OH⁸⁺ at a bond length of 0.15: finding a lower bound with a short, complete proof

An electron moves around two fixed nuclei on the z axis: A, of charge 8, at z = −0.075, and B, of charge 1, at z = 0.075. Its distances are a from A and b from B. E is the ground-state energy. In atomic units, without the constant Coulomb energy between A and B,
  H = −∇²/2 + V, with V = −8/a − 1/b.
A large variational calculation gives a computed E, which guides the searches but is not used in the proofs. The task is to prove a lower bound without a basis set, and to find an upper bound.

Use the prolate spheroidal coordinates λ = 20(a + b)/3 and μ = 20(a − b)/3, and let p = λ² − μ², so that λ ≥ 1, −1 ≤ μ ≤ 1 and V = 280μ/(3p) − 120λ/p. The lowest state is unique and has no nodes, so it is a function of λ and μ. With Δ = ∇²,
  |∇λ|² = 1600(λ² − 1)/(9p), |∇μ|² = 1600(1 − μ²)/(9p), ∇λ·∇μ = 0, Δλ = 3200λ/(9p), Δμ = −3200μ/(9p).

The local energy of φ = exp(−S) is
  W = Hφ/φ = V + ΔS/2 − |∇S|²/2.
For any state ψ of this form, integration by parts gives ⟨ψ|H − W|ψ⟩ = ∫|∇ψ − ψ∇φ/φ|²/2 ≥ 0, so E ≥ inf W (Barta's inequality). Here S must be finite inside the region. It may have cusps, but no kink across a surface, which would add a delta function to W. To be checked by hand, the proof must be short, so allow at most 20 terms in the numerator of W minus a constant, as one fraction in λ and μ. Limits are for ε → 0⁺. Proved bounds are rounded outwards, the window comes from the printed bounds, and its percentage is rounded up.

A beam search adds simple terms to S one at a time, within that limit, with constants sized from the variational calculation. At each step it keeps up to three forms of S, judged by their gap to the computed E and the length of the numerator, and in all it tries about 60. The steps below retrace the start of the winning form, and show in hindsight that all but the last fall short of the final bound. Each new term is compared with others that are picked afterwards, from those that do clearly worse, or from the best few of those that are too long for the search.

Start with S = αλ + βμ, for which
  W = −800α²(λ² − 1)/(9p) − 800β²(1 − μ²)/(9p) + 40(40α − 27)λ/(9p) + 40(21 − 40β)μ/(9p).
A search over simple configurations finds a few that bound inf W from above.
  At λ = 1, μ = 1 − ε (at B), εW tends to C₁ = 800α/9 − 800β/9 − 40/3, which must not be negative.
  At λ = 1, μ = ε − 1 (at A), εW tends to C₂ = 800α/9 + 800β/9 − 320/3, which must not be negative.
  At λ = 3, μ = 1 (on the axis, 0.15 from B), W is W₁ = −800α²/9 + 200α/3 − 200β/9 − 100/3.
So inf W ≤ W₁ + C₁/4 + C₂/2 = −800α²/9 + 400α/3 − 90 = −40 − 50(4α − 3)²/9. Whatever the coefficients, that is at most −40.

Some candidates for a term γf, with all the coefficients optimized (computed):
  f | terms in the numerator | best γ | inf W
  μ²/λ | 13 | −0.044 | −39.0
  ln(1 + μ²) | 13 | −0.038 | −38.3
  μ²/(1 + μ²) | 21 | −0.053 | −38.9
  μ² | 7 | −0.023 | −38.1
  λ/(3 + λ) | 17 | no gain (meaning under about 1% of what is left to gain)
Another candidate within the limit, 1/(4 − μ), does better at this step. But the winning form has f = μ², for which Δf = 3200(1 − 3μ²)/(9p), so that S = αλ + βμ + γμ² and
  W = 1600γ(1 − μ²)/(9p) − 800α²(λ² − 1)/(9p) + 40(40α − 27)λ/(9p) + 40(21 − 40β)μ/(9p) − 3200γμ²/(9p) − 800(1 − μ²)(β + 2γμ)²/(9p).
A search over simple configurations finds a few that bound inf W from above.
  At λ = 2, μ = −2/3 (0.10 from A), W is W₁ = −75α² − 125β²/9 + 1000βγ/27 − 2000γ²/81 + 100α + 100β/3 − 50γ/3 − 85.
  At λ = 2, μ = 1 (on the axis, 0.075 from B), W is W₂ = −800α²/9 + 3200α/27 − 1600β/27 − 3200γ/27 − 440/9.
  At λ = 2, μ = 0 (in the midplane), W is W₃ = −200α²/3 − 200β²/9 + 800α/9 + 400γ/9 − 60.
So inf W ≤ 67W₁/100 + 11W₂/100 + 11W₃/50 = −2689α²/36 − 511β²/36 + 670βγ/27 − 1340γ²/81 + 2689α/27 + 427β/27 − 779γ/54 − 2719/36, which is concave. Whatever the coefficients, that is at most −37.9.

Some candidates for a term δf, with all the coefficients optimized (computed):
  f | terms in the numerator | best δ | inf W
  λμ | 11 | no gain
  ln(λ) | 9 | −0.013 | −37.83
  μ²/(1 + μ²) | 23 | −0.0084 | −37.98
  λ/(3 + λ) | 27 | −0.082 | −37.77
  1/λ² | 12 | 0.0042 | −37.95
Another candidate within the limit, ln(20 + λ²), does better at this step. But the winning form has f = ln(λ), for which Δf = 1600(1/λ² + 1)/(9p), so that S = αλ + βμ + γμ² + δ ln(λ).
The winning form has one more term, 1/λ, which raises inf W to about −37.77 (computed). But no short proof is found beyond this step, so stop here.
This step's optimum has α ≈ 0.647, β ≈ 0.530, γ ≈ −0.0230 and δ ≈ −0.0133. To leave room to round the coefficients, aim for E ≥ −37.87.

Round the coefficients to fractions one at a time, optimizing the rest again. Repeat with larger denominators, and keep the shortest proof found. With S = 0.648λ + 0.531μ − 0.024μ² − 0.014 ln(λ),
  p(V + 37.87) = 3787λ²/100 − 120λ + 280μ/3 − 3787μ²/100
  pΔS/2 = −56/(45λ²) − 56/45 + 576λ/5 − 64/15 − 472μ/5 + 64μ²/5
  p|∇S|²/2 = 800(81/125 − 7/(500λ))²(λ² − 1)/9 + 800(1 − μ²)(531/1000 − 6μ/125)²/9
The variables separate, as p(W + 37.87) = F + G with
  F = −6902/(5625λ²) − 1008/(625λ) + 67618/1875 − 1992λ/625 + 1363λ²/2500
  G = −109987/3750 + 6496μ/1875 − 529μ²/2500 − 2832μ³/625 + 128μ⁴/625
Numerically, F is lowest near λ = 1.00, at 30.581, and G near μ = −0.51, at −30.537. As p > 0, it is enough to prove F ≥ 30.56 and G ≥ −30.56.
Clearing the denominators of F,
  N = 22500λ²(F − 30.56) = −27608 − 36288λ + 123816λ² − 71712λ³ + 12267λ⁴
Put λ = 1 + w, with w ≥ 0. Then
  N = 475 + 45276w − 17718w² − 22644w³ + 12267w⁴
Rounding each coefficient down gives N ≥ 10Q, where
  Q = 47 + 4500w − 1800w² − 2300w³ + 1200w⁴
    Its terms come closest to cancelling near w = 1.7, so try simple squares, including some that are small there, and choose among them by linear programming:
    = 10w(17 + 13w)(5 − 3w)² + 47 + 250w + 50w² + 70w³ + 30w⁴
Clearing the denominators of G,
  M = 7500(30.56 + G) = 9226 + 25984μ − 1587μ² − 33984μ³ + 1536μ⁴
Put μ = 2v − 1, with 0 ≤ v ≤ 1. Then
  M = 17175 − 157876v + 438324v² − 321024v³ + 24576v⁴ = (1 − 5v + 4v²)²(6886 + 3585v) + 10289(1 − 4v)²(1 − v) + 57360v⁴(1 − v) + 735v³ + 440v⁴
In the final forms, every term is a product of squares and of factors that are nonnegative in the allowed ranges, so W ≥ −37.87 everywhere, and E ≥ −37.87.

For an upper bound, try ψ = P exp(−S), with S = αλ and P a polynomial. With the parameters optimized (computed), a constant polynomial gives −32.872.
For one more term in it, 10 candidates are tried. The best, and a few of those that do clearly worse, would give:
  μ: −37.171
  λ²μ²: −32.880
  λμ: −35.602
Keep μ.
The other nine are tried for the next term, and are listed in the same way:
  μ⁴: −37.419
  μ²: −37.491
  λ²: −37.171
  λ: −37.171
  λμ: −37.171
Keep μ².

Take S = 7λ/11 and P = 18 − 10μ + 3μ². By the variational principle E ≤ ⟨WP² + |∇P|²/2⟩/⟨P²⟩, where ⟨X⟩ is the mean of X with weight exp(−2S). Here
  W = V + ΔS/2 − |∇S|²/2 = 40(980 − 187λ + 2541μ − 980λ²)/(1089p)
  P² = 324 − 360μ + 208μ² − 60μ³ + 9μ⁴
  |∇P|²/2 = 3200(25 − 30μ − 16μ² + 30μ³ − 9μ⁴)/(9p)
The volume element is proportional to λ² − μ², with μ from −1 to 1 and λ from 1 to ∞. Every integrand is then a polynomial times exp(−kλ), and the integrals Aₙ of λⁿ exp(−kλ) obey Aₙ = A₀ + nAₙ₋₁/k.
With the exact means, ⟨P²⟩ ≈ 389.612 and ⟨WP² + |∇P|²/2⟩ ≈ −14606.8, which proves E ≤ −37.490.

Together, −37.87 ≤ E ≤ −37.490, a window of 0.38. The continuum starts at 0, so the state is bound, and the window is at most 1.1% of its binding energy.